Two-electron density-matrix bounds for singlet AlH₂⁻, (6e, 6o)

The model geometry, chosen for the singlet, is C2v, with these bond lengths in Å: each Al–H 1.71. Angle: H1–Al–H2 92°. H is the Coulomb Hamiltonian of 6 electrons in the 6 natural orbitals of a ¹A₁ CASSCF/cc-pVDZ solution, with 5 inner orbitals (3 a₁, 1 b₁, 1 b₂) kept full. This finite model is defined by its integrals in double precision, and its lower bounds say nothing about the continuum.

Orbitals (C2v labels; main atomic weights):
1 (a₁): σ(Al–H); H 1s 57%, Al 3s 27%
2 (b₂): σ(Al–H); H 1s 65%, Al 3p 34%
3 (a₁): on Al; Al 3s 51%, Al 3p 44%
4 (b₁): Al 3pπ
5 (b₂): σ*(Al–H); Al 3p 58%, H 1s 33%
6 (a₁): σ*(Al–H); H 1s 39%, Al 3p 33%

The determinant Φ with occupations |222000⟩ lies at −243.0179 hartree. E is H's lowest singlet eigenvalue, in millihartree (mEh) from there, and −E will be called the correlation energy. How closely does each positivity condition bound E, and what does it forbid?

Energy bounds are rounded outwards (lower ones down, upper ones up). The gaps and percentages that follow come from the printed numbers, and are rounded down where marked ≥.

⟨H⟩ is linear in the one- and two-electron density matrices (the moments), so its minimum under conditions that every state obeys is a lower bound, here certified in interval arithmetic. The minimizing moments are called the optimum. With annihilators a, occupations n = a†a and their total N, ⟨B†B⟩ ≥ 0 for any linear combination B of monomials aa (D), a†a† (Q) or a†a (G). For aaa (T1) or a†aa (T2), the three-electron terms cancel in ⟨B†B + BB†⟩ ≥ 0. The moments are spin-invariant, and obey the sum rules ⟨X(N − 6)⟩ = ⟨XS_z⟩ = 0 for X = 1 or a†a. So the 6 electrons form 6 singlet and 9 triplet pairs, as do the 6 holes. The 135 distinct moments fill blocks of these sizes.
operators | A₁ | A₂ | B₁ | B₂
D, Q, spin 0 | 10 | 2 | 3 | 6
D, Q, spin 1 | 4 | 2 | 3 | 6
G, spin 0 | 14 | 4 | 6 | 12
G, spin 1 | 14 | 4 | 6 | 12
T1, spin 1/2 | 23 | 12 | 13 | 22
T1, spin 3/2 | 4 | 6 | 4 | 6
T2, spin 1/2 | 72 | 36 | 40 | 68
T2, spin 3/2 | 27 | 18 | 17 | 28

H couples Φ by V = 74 mEh to a function with occupations |220200⟩ that lies Δ = 298 above it, so those two alone reach about Δ/2 − √(V² + Δ²/4) = −17. Full CI (56 ¹A₁ functions) gives a state Ψ with the leading weights |222000⟩ 0.928, |220200⟩ 0.048, |112011⟩ 0.0088, |202020⟩ 0.0040, |202002⟩ 0.0033, |022002⟩ 0.0023 and occupations 1.982, 1.973, 1.898, 0.099, 0.024, 0.024. Ψ proves E ≤ −45.5280 and is numerically exact, so a lower bound's gap to that is its own slack. Among cheaper upper bounds, CISD (20 functions) gives −43.60, CISDT (36 functions) gives −43.66 and CISDTQ (52 functions) gives −45.5103.

In the ladder, Pauli caps each spin orbital at one electron. An eigenvalue is the least value of a condition's mean square over B with coefficients of norm 1, and the last column has those below −10⁻⁵ of the next two conditions, at each optimum.
conditions | E ≥ | gap | gap over −E | seconds | eigenvalues
D | −1560 | 1514.472 | 3326% | 0.01 | Q −2.0, G −6.0
D+Pauli | −969 | 923.472 | 2028% | 0.01 | Q −0.99, G −2.3
DQ | −67.0 | 21.472 | 47% | 0.02 | G −0.12, T1 −0.052
DG | −50.37 | 4.842 | 11% | 0.03 | Q −0.028, T1 −0.027
DQG | −47.65 | 2.122 | 4.7% | 0.03 | T1 −0.0047, T2 −0.0073
DQG+T1 | −45.871 | 0.343 | 0.75% | 0.06 | T2 −0.0012
DQG+T2 | −45.5353 | 0.0073 | 0.016% | 0.2 | –
DQG+T1+T2 | −45.5352 | 0.0072 | 0.016% | 0.2 | –

D alone lets orbital 2 [σ(Al–H)] hold 2.94 electrons, and Pauli closes 39% of the D gap.

The D+Pauli optimum violates Q, for example on orbitals 1, 2 [σ(Al–H)]. Take B₁ = a†₂↑a†₂↓ and B₂ = a†₁↑a†₁↓.
rounded mean of | Ψ | D+Pauli
B₁†B₁ = (1−n₂↑)(1−n₂↓) = 1 − n₂↑ − n₂↓ + n₂↑n₂↓ | 0.008 | 0.124
B₂†B₂ = (1−n₁↑)(1−n₁↓) = 1 − n₁↑ − n₁↓ + n₁↑n₁↓ | 0.004 | 0.091
B₁†B₂ = a₂↓a₂↑a†₁↑a†₁↓ = a†₁↑a†₁↓a₂↓a₂↑ | 0.005 | −1.011
In the last column the cross term's size exceeds the Cauchy–Schwarz limit √(0.124×0.091) = 0.106. For B = B₁ + B₂, ⟨B†B⟩ = 0.124 + 0.091 − 2×1.011 = −1.807, against 0.022 in Ψ. In all, Q closes 98% of the D+Pauli gap. Imposing this 2×2 block alone gives E ≥ −782, or 21% of the gain from Q. All of Q on these 2 orbitals gives E ≥ −577, or 43% of that gain.

The DQ optimum violates G, for example on orbitals 5, 6 [σ*(Al–H)]. For B = a†₆↑a₅↓, B†B = n₅↓(1−n₆↑) = n₅↓ − n₅↓n₆↑ has the mean 0.007 in Ψ, but −0.010 in that optimum. In all, G closes 90% of the DQ gap. Imposing this inequality alone gives E ≥ −66.2, or 4.1% of the gain from G. All of G on these 2 orbitals gives E ≥ −57.72, or 48% of that gain.

The DG optimum violates Q, for example on orbitals 2 [σ(Al–H)], 3 [on Al] and 4 [Al 3pπ]. Take B₁ = a†₄↑a†₄↓, B₂ = a†₃↑a†₃↓ and B₃ = a†₂↑a†₂↓.
rounded mean of | Ψ | DG
B₁†B₁ = (1−n₄↑)(1−n₄↓) = 1 − n₄↑ − n₄↓ + n₄↑n₄↓ | 0.951 | 0.945
B₂†B₂ = (1−n₃↑)(1−n₃↓) = 1 − n₃↑ − n₃↓ + n₃↑n₃↓ | 0.050 | 0.050
B₃†B₃ = (1−n₂↑)(1−n₂↓) = 1 − n₂↑ − n₂↓ + n₂↑n₂↓ | 0.008 | 0.009
B₁†B₂ = a₄↓a₄↑a†₃↑a†₃↓ = a†₃↑a†₃↓a₄↓a₄↑ | −0.215 | −0.220
B₁†B₃ = a₄↓a₄↑a†₂↑a†₂↓ = a†₂↑a†₂↓a₄↓a₄↑ | −0.001 | −0.021
B₂†B₃ = a₃↓a₃↑a†₂↑a†₂↓ = a†₂↑a†₂↓a₃↓a₃↑ | 0.002 | −0.008
For B = B₁ + 4B₂ + 3B₃, the last column gives ⟨B†B⟩ = 0.945 + 16×0.050 + 9×0.009 − 8×0.220 − 6×0.021 − 24×0.008 = −0.252, against 0.145 in Ψ. In all, Q closes 56% of the DG gap. Imposing this 3×3 block alone gives E ≥ −50.29, or 2.9% of the gain from Q. All of Q on these 3 orbitals gives E ≥ −50.29, or 2.9% of that gain.

The DQG optimum violates T1, for example on orbitals 1 [σ(Al–H)], 3 [on Al], 4 [Al 3pπ] and 5 [σ*(Al–H)]. Take B₁ = a₅↑a₄↑a₁↓ and B₂ = a₅↑a₄↑a₃↓ (braces are anticommutators).
rounded mean of | Ψ | DQG
{B₁†, B₁} = n₁↓n₄↑n₅↑ + (1−n₁↓)(1−n₄↑)(1−n₅↑) = 1 − n₁↓ − n₄↑ − n₅↑ + n₁↓n₄↑ + n₁↓n₅↑ + n₄↑n₅↑ | 0.0052 | 0.0090
{B₂†, B₂} = n₃↓n₄↑n₅↑ + (1−n₃↓)(1−n₄↑)(1−n₅↑) | 0.0008 | −0.0004
{B₁†, B₂} = [n₄↑n₅↑ − (1−n₄↑)(1−n₅↑)]a†₁↓a₃↓ = −(1 − n₄↑ − n₅↑)a†₁↓a₃↓ | 0.0019 | 0.0039
The last column's −0.0004 for B₂ is already impossible, and the cross term makes it worse. For B = B₁ − 2B₂, ⟨B†B + BB†⟩ = 0.0090 − 4×0.0004 − 4×0.0039 = −0.0082, against 0.0008 in Ψ. In all, T1 closes 84% of the DQG gap. Imposing this 2×2 block alone gives E ≥ −47.521, or 7.3% of the gain from T1. All of T1 on these 4 orbitals gives E ≥ −47.049, or 34% of that gain.

The DQG optimum violates T2, for example on orbitals 3 [on Al] and 5, 6 [σ*(Al–H)]. Take B₁ = a†₅↓a₆↑a₃↑ and B₂ = a†₆↓a₅↑a₃↑.
rounded mean of | Ψ | DQG
{B₁†, B₁} = n₃↑(1−n₅↓)n₆↑ + (1−n₃↑)n₅↓(1−n₆↑) = n₅↓ − n₃↑n₅↓ + n₃↑n₆↑ − n₅↓n₆↑ | 0.0069 | 0.0101
{B₂†, B₂} = n₃↑n₅↑(1−n₆↓) + (1−n₃↑)(1−n₅↑)n₆↓ | 0.0060 | 0.0012
{B₁†, B₂} = −[n₃↑ + (1−n₃↑)]a†₆↑a†₆↓a₅↓a₅↑ = −a†₆↑a†₆↓a₅↓a₅↑ | −0.0062 | −0.0057
In the last column the cross term's size exceeds the Cauchy–Schwarz limit √(0.0101×0.0012) = 0.0035. For B = B₁ + 2B₂, ⟨B†B + BB†⟩ = 0.0101 + 4×0.0012 − 4×0.0057 = −0.0079, against 0.0061 in Ψ. In all, T2 closes 99.7% of the DQG gap. Imposing this 2×2 block alone gives E ≥ −47.61, or 1.9% of the gain from T2. All of T2 on these 3 orbitals gives E ≥ −47.220, or 20% of that gain.

The DQG+T1 optimum violates T2, for example on orbitals 2 [σ(Al–H)] and 4 [Al 3pπ]. For B = a†₄↓a₄↑a₂↑, {B†, B} = n₂↑n₄↑(1−n₄↓) + (1−n₂↑)(1−n₄↑)n₄↓ = n₄↓ + n₂↑n₄↑ − n₂↑n₄↓ − n₄↑n₄↓ has the rounded mean 0.00000 in Ψ, but −0.00019 in that optimum. In all, T2 closes 98% of the DQG+T1 gap. Imposing this inequality alone gives E ≥ −45.856, or 4.5% of the gain from T2. All of T2 on these 2 orbitals gives E ≥ −45.856, or 4.5% of that gain.

The optima's moments, here and above, are uncertified. In this selection, n with no arrow counts both spins, and S is an orbital's spin.
rounded mean of | Ψ | DQG+T1+T2 | DQG+T1 | DQG | DQ
n₁ | 1.982 | 1.982 | 1.982 | 1.979 | 1.967
n₂ | 1.973 | 1.973 | 1.972 | 1.973 | 1.966
n₃ | 1.898 | 1.898 | 1.896 | 1.891 | 1.917
n₄ | 0.099 | 0.099 | 0.102 | 0.107 | 0.084
n₅ | 0.024 | 0.024 | 0.024 | 0.027 | 0.033
n₆ | 0.024 | 0.024 | 0.024 | 0.024 | 0.033
a†₄↑a†₄↓a₃↓a₃↑ | −0.215 | −0.216 | −0.217 | −0.219 | −0.212
a†₅↑a†₅↓a₂↓a₂↑ | −0.065 | −0.065 | −0.066 | −0.073 | −0.100
a†₆↑a†₆↓a₂↓a₂↑ | −0.059 | −0.059 | −0.060 | −0.060 | −0.093
S₅·S₆ | −0.008 | −0.008 | −0.007 | −0.005 | −0.004
S₁·S₂ | −0.007 | −0.007 | −0.006 | −0.005 | −0.013

So −45.5352 ≤ E ≤ −45.5280. CISD provably holds at least 43.60/47.65 ≥ 91.5% of the correlation energy by DQG, and 43.60/45.5352 ≥ 95.7% by DQG+T1+T2.